Handy–Bessis bounds for the well exp(2x) + 15 exp(x) + exp(−x)

A particle on the whole line has H = ½p² + V, with V = exp(2x) + 15 exp(x) + exp(−x) and ħ = m = 1. Bound the lowest level, E₀.

Bounds, including derived ones, are rounded outwards (lower ones down, upper ones up). Widths and widening factors come from the printed numbers.

In z = eˣ the potential is z² + 15z + z⁻¹, and a prime is d/dx = z d/dz. The lowest state has no node, so μₜ = ∫zᵗψ dx are the moments of a positive measure. For a test function h, (H − E)h = R with
  R = −0.5h″ + (z² + 15z + z⁻¹ − E)h.
At E = E₀, ∫Rψ dx = 0. Taking h = zᵗ for any integer t gives
  μₜ₊₂ + 15μₜ₊₁ − [0.5t² + E]μₜ + μₜ₋₁ = 0
With μ₀ = 1, in terms of E, μ₁ and μ₋₁,
  μ₂ = E − 15μ₁ − μ₋₁
  μ₋₂ = −15 − μ₁ + 0.5μ₋₁ + Eμ₋₁
  μ₃ = −1 − 15E + 225.5μ₁ + Eμ₁ + 15μ₋₁
  μ₋₃ = −31 − 15E − 2μ₁ − Eμ₁ − 14μ₋₁ + 2.5Eμ₋₁ + E²μ₋₁

Their Hankel matrix must be positive, also when weighted by z. Where that fails, some h has R > 0, which the integral above forbids at E₀. At E = 8.3,
  h = 100000z² − 170000z + 107000 − 12000z⁻¹ + 500z⁻² + z⁻³
  h″ = 400000z² − 170000z − 12000z⁻¹ + 2000z⁻² + 9z⁻³
  R = 100000z⁴ + 1330000z³ − 3473000z² + 3189000z − 1237600 + 220101z⁻¹ − 17135z⁻² + 487.2z⁻³ + z⁻⁴
R is positive for z > 0, with minimum 1400 at z ≈ 0.250. As h > 0 too, the local energy E + R/h exceeds E, and E₀ > 8.3 (Barta).
At E = 8.5,
  h = 500000z³ + 2000000z² − 4000000z + 2400000 − 270000z⁻¹ + 10000z⁻² + z⁻⁴
  h″ = 4500000z³ + 8000000z² − 4000000z − 270000z⁻¹ + 40000z⁻² + 16z⁻⁴
  R = 500000z⁵ + 9500000z⁴ + 19500000z³ − 78100000z² + 73730000z − 28440000 + 4980000z⁻¹ − 374999z⁻² + 10015z⁻³ − 16.5z⁻⁴ + z⁻⁵
R is positive for z > 0, with minimum 10000 at z ≈ 0.256. Also h > 0, so E₀ > 8.5.
At E = 11,
  h = 30000000z³ − 100000000z² + 124000000z − 58000000 + 7600000z⁻¹ − 380000z⁻² + 7000z⁻³ + z⁻⁴
  h″ = 270000000z³ − 400000000z² + 124000000z + 7600000z⁻¹ − 1520000z⁻² + 63000z⁻³ + 16z⁻⁴
  R = 30000000z⁵ + 350000000z⁴ − 1841000000z³ + 3132000000z² − 2388400000z + 875620000 − 151093000z⁻¹ + 12645001z⁻² − 488485z⁻³ + 6981z⁻⁴ + z⁻⁵
R is positive for z > 0, with minimum 6.0×10⁵ at z ≈ 0.110. Here h changes sign at z ≈ 0.0856 and 0.687. Kept only where h < 0, so that hR < 0, the test function is a trial state of energy below E, so E₀ < 11.
The table has the best bounds found as more moments are used, each with an exactly checked h. Diagonalization guides the search for E. The interval's width is relative to the first excitation energy, E₁ − E₀ ≈ 2.96.

moments | matrix size | E₀ | width | seconds
z⁻² to z² | 3 | ≥ 7.8 | — | 0.02
z⁻³ to z³ | 4 | ≥ 7.9 | — | 0.03
z⁻⁴ to z⁴ | 5 | ≥ 8.5 | — | 0.04
z⁻⁵ to z⁵ | 6 | [8.7, 10.5] | 0.61 | 0.05
z⁻⁶ to z⁶ | 7 | [8.97, 10.2] | 0.42 | 0.06
z⁻⁷ to z⁷ | 8 | [9.03, 9.53] | 0.17 | 0.06
z⁻⁸ to z⁸ | 9 | [9.14, 9.46] | 0.11 | 0.07
z⁻¹⁰ to z¹⁰ | 11 | [9.210, 9.33] | 0.041 | 0.09
z⁻¹² to z¹² | 13 | [9.238, 9.284] | 0.016 | 0.1
z⁻¹⁴ to z¹⁴ | 15 | [9.249, 9.270] | 0.0071 | 0.2
z⁻¹⁶ to z¹⁶ | 17 | [9.254, 9.2646] | 0.0036 | 0.2

With moments from z⁻¹⁰ to z¹⁰: leaving out the matrix weighted by z widens the interval to [8.94, 10.0], by a factor of 8.8.

Let E* be the lowest level for V = exp(2x) + 7.5 exp(x) + exp(−x). With test functions h,
  R = −0.5h″ + (z² + 7.5z + z⁻¹ − E)h
  μₜ₊₂ + 7.5μₜ₊₁ − [0.5t² + E]μₜ + μₜ₋₁ = 0
  μ₂ = E − 7.5μ₁ − μ₋₁
  μ₋₂ = −7.5 − μ₁ + 0.5μ₋₁ + Eμ₋₁
  μ₃ = −1 − 7.5E + 56.75μ₁ + Eμ₁ + 7.5μ₋₁
At E = 6,
  h = 20000z² − 60000z + 62000 − 8000z⁻¹ + 400z⁻² + z⁻³
  h″ = 80000z² − 60000z − 8000z⁻¹ + 1600z⁻² + 9z⁻³
  R = 20000z⁴ + 90000z³ − 548000z² + 867000z − 491600 + 117001z⁻¹ − 11192.5z⁻² + 389.5z⁻³ + z⁻⁴
R is positive for z > 0, with minimum 920 at z ≈ 0.342. Also h > 0, so E* > 6.
At E = 8.4,
  h = 5000000z³ − 25000000z² + 46000000z − 32000000 + 5800000z⁻¹ − 390000z⁻² + 10000z⁻³ + z⁻⁴
  h″ = 45000000z³ − 100000000z² + 46000000z + 5800000z⁻¹ − 1560000z⁻² + 90000z⁻³ + 16z⁻⁴
  R = 5000000z⁵ + 12500000z⁴ − 206000000z³ + 578000000z² − 668600000z + 357910000 − 86535000z⁻¹ + 9931001z⁻² − 518992.5z⁻³ + 9983.6z⁻⁴ + z⁻⁵
R is positive for z > 0, with minimum 3.7×10⁵ at z ≈ 0.150. Here h changes sign at z ≈ 0.124 and 1.11, so E* < 8.4.
Moments from z⁻¹⁶ to z¹⁶ put E* in [6.856, 6.871], and E* − E₀ in [−2.4086, −2.3830].